The ground-state spin of Fe₁₂ as a triangular orthobicupola

All 12 sites are Fe³⁺ (s = 5/2). H = Σ J Sᵢ·Sⱼ over 24 bonds (model values, cm⁻¹):
J = 20 on the path 1–2–…–6, 1–6, 1–7, 1–10, 2–7, 2–10, 3–8, 3–11, 4–8, 4–11, 5–9, 5–12, 6–9, 6–12, 7–8, 7–9, 8–9, 10–11, 10–12, 11–12
Without diagonalizing, which total spin from 0 to 30 has the least energy E(S)? M is the total Sᶻ.

Bounds, including those in the coupled state's steps, are rounded outwards (lower ones down, upper ones up). Differences and the percentage come from the printed bounds.

Lieb–Mattis fails on the loop 1–2–7–1, with its 3 antiferromagnetic bonds. A best collinear state turns 3, 4, 6, 7, 10 down and frustrates 1–2, 3–4, 5–9, 5–12, 8–9, 11–12, for an energy −3000 + 2×750 = −1500 and |M| = 5. Others tie with it at |M| = 0.

S(A) sums the spins on the sites A, and a ⊗ b → c gives the sizes of two spins and of their sum. In a coupled state Sᵢ acts as gᵢS(A) (projection theorem), with g = 1 at first. Joining A to B adds the energy K times the product S(A)·S(B), where K = Σ J gᵢgⱼ over the bonds between them:
  Align S(2,8,11) to 15/2: g = 1/3.
  Align S(6,7,10) to 15/2: g = 1/3.
  Align S(9,12) to 5: g = 1/2.
  S₁ with S(6,7,10), 5/2 ⊗ 15/2 → 5: product (30 − 8.75 − 63.75)/2 = −21.25, K = 3×20×(1/3) = 20, energy −425; g scales by (8.75 − 21.25)/30 = −5/12 and 17/12.
  S(1,6,7,10) with S(9,12), 5 ⊗ 5 → 5: product (30 − 30 − 30)/2 = −15, K = 4×20×(17/36)×(1/2) = 170/9, energy −850/3; g scales by 1/2 and 1/2.
  S(1,6,7,9,10,12) with S₄, 5 ⊗ 5/2 → 15/2: product (63.75 − 30 − 8.75)/2 = 12.5, K = 0, energy 0; g scales by (30 + 12.5)/63.75 = 2/3 and 1/3.
  S(1,4,6,7,9,10,12) with S₅, 15/2 ⊗ 5/2 → 5: product (30 − 63.75 − 8.75)/2 = −21.25, K = 20×(1/3) + 20×(17/108) + 2×20×(1/6) = 445/27, energy < −350.23; g scales by (63.75 − 21.25)/30 = 17/12 and −5/12.
  S(1,4,5,6,7,9,10,12) with S₃, 5 ⊗ 5/2 → 15/2: product (63.75 − 30 − 8.75)/2 = 12.5, K = 20×(17/36) = 85/9, energy 2125/18; g scales by (30 + 12.5)/63.75 = 2/3 and 1/3.
  S(1,3…7,9,10,12) with S(2,8,11), 15/2 ⊗ 15/2 → 0: product (0 − 63.75 − 63.75)/2 = −63.75, K = 20×(−85/648)×(1/3) + 3×20×(1/3)×(1/3) + 2×20×(17/54)×(1/3) + 4×20×(289/1944)×(1/3) + 2×20×(17/108)×(1/3) > 16.0528, energy < −1023.36.
So min E ≤ −425 − 850/3 − 350.23 + 2125/18 − 1023.36 < −1963.8, with S = 0. A matrix-product state certifies E(0) ≤ −2134.1. Any sector with a lower bound above that is out.

Split H − 120M into solvable pieces, whose minima add up to a lower bound. M′ is a piece's own M:
  20 S₁·S₆ − 40M′ is least at 5/2 ⊗ 5/2 → 1: 20×(−7.75) − 40×1 = −195; likewise S₂·S₃ and S₄·S₅
  5 S(1,2,7)² − 25M′ is least at spin 3/2: 5×3.75 − 25×(3/2) = −18.75; likewise S(1,2,10)², S(3,4,8)², S(3,4,11)², S(5,6,9)² and S(5,6,12)²
  10 S(7,8,9)² − 65M′ is least at spin 5/2: 10×8.75 − 65×(5/2) = −75; likewise S(10,11,12)²
  10 S(1,2)·S(7,10) − 30M′ is least at 5 ⊗ 5 → 2: 10×(−27) − 30×2 = −330; likewise S(3,4)·S(8,11) and S(5,6)·S(9,12)
Bonds in several pieces get their full J: 2×10 = 20 on 1–2, 1–7 (and bonds equivalent by symmetry). The pieces' fields total 40 + 30 + 2×25 = 120 on 1…6; 65 + 30 + 25 = 120 on 7…12. Subtract the squares' s(s+1) terms, 1312.5. The sum is −3×195 − 6×18.75 − 2×75 − 3×330 − 1312.5 = −3150, so at M = S, E(S) ≥ −3150 + 120S. That reaches −2134.1 at S ≈ 8.47, and excludes S ≥ 9.

A moment bound minimizes ⟨H⟩ requiring only ⟨O†O⟩ ≥ 0 for spin polynomials O of a given degree (at degree 3, scalars and vectors on connected sites), and that S² acts as S(S+1) in the moments used. Optimality adds two facts about a sector's lowest state: ⟨[H, Sᵢ·Sⱼ×Sₖ]⟩ = 0, and ⟨[O, [H, O]]⟩ ≥ 0 for O = Σ c Sᵢ·Sⱼ. Certified bounds on E(S) (costs are for S = 0), with a dash where one wasn't run:
S | multiplets | degree 1 (10 moments, <0.1 s) ≥ | degree 2 (236, 0.2 s) ≥ | + optimality (236, 0.4 s) ≥ | + degree 3 (1783, 6 s) ≥ | trial ≤
0 | 1,949,156 | −2609.7 | −2154.4 | −2150.2 | −2137.5 | −2134.1
1 | 5,696,691 | −2599.0 | −2143.6 | −2139.5 | −2127.2 | −2121.0
2 | 9,010,561 | −2577.5 | −2121.7 | – | – | –
3 | 1.2×10⁷ | −2545.2 | −2088.7 | – | – | –
4 | 1.3×10⁷ | −2502.2 | −2044.5 | – | – | –
5 | 1.4×10⁷ | −2448.4 | −1989.2 | – | – | –
6 | 1.5×10⁷ | −2383.9 | −1922.7 | – | – | –
7 | 1.4×10⁷ | −2308.6 | −1845.2 | – | – | –
8 | 1.3×10⁷ | −2222.5 | −1756.6 | – | – | –
The spins not listed are already excluded.

Degree 1 removes none; degree 2 removes S = 2 to 8; optimality removes none; degree 3 removes S = 1. E(0) is enclosed to 3.4 cm⁻¹ (0.16% of 2134.1). So the ground state has S = 0. The lowest level of another spin lies between −2127.2 + 2134.1 = 6.9 and −2121 + 2137.5 = 16.5 cm⁻¹ higher.

Uncertified, symmetrized ⟨Sᵢ·Sⱼ⟩ at S = 0 in the last relaxation (trial state in brackets), for one bond of each symmetry class: 3.44 (3.58) on 1–2, −7.19 (−7.19) on 1–6, −6.19 (−6.22) on 1–7, −3.55 (−3.54) on 7–8.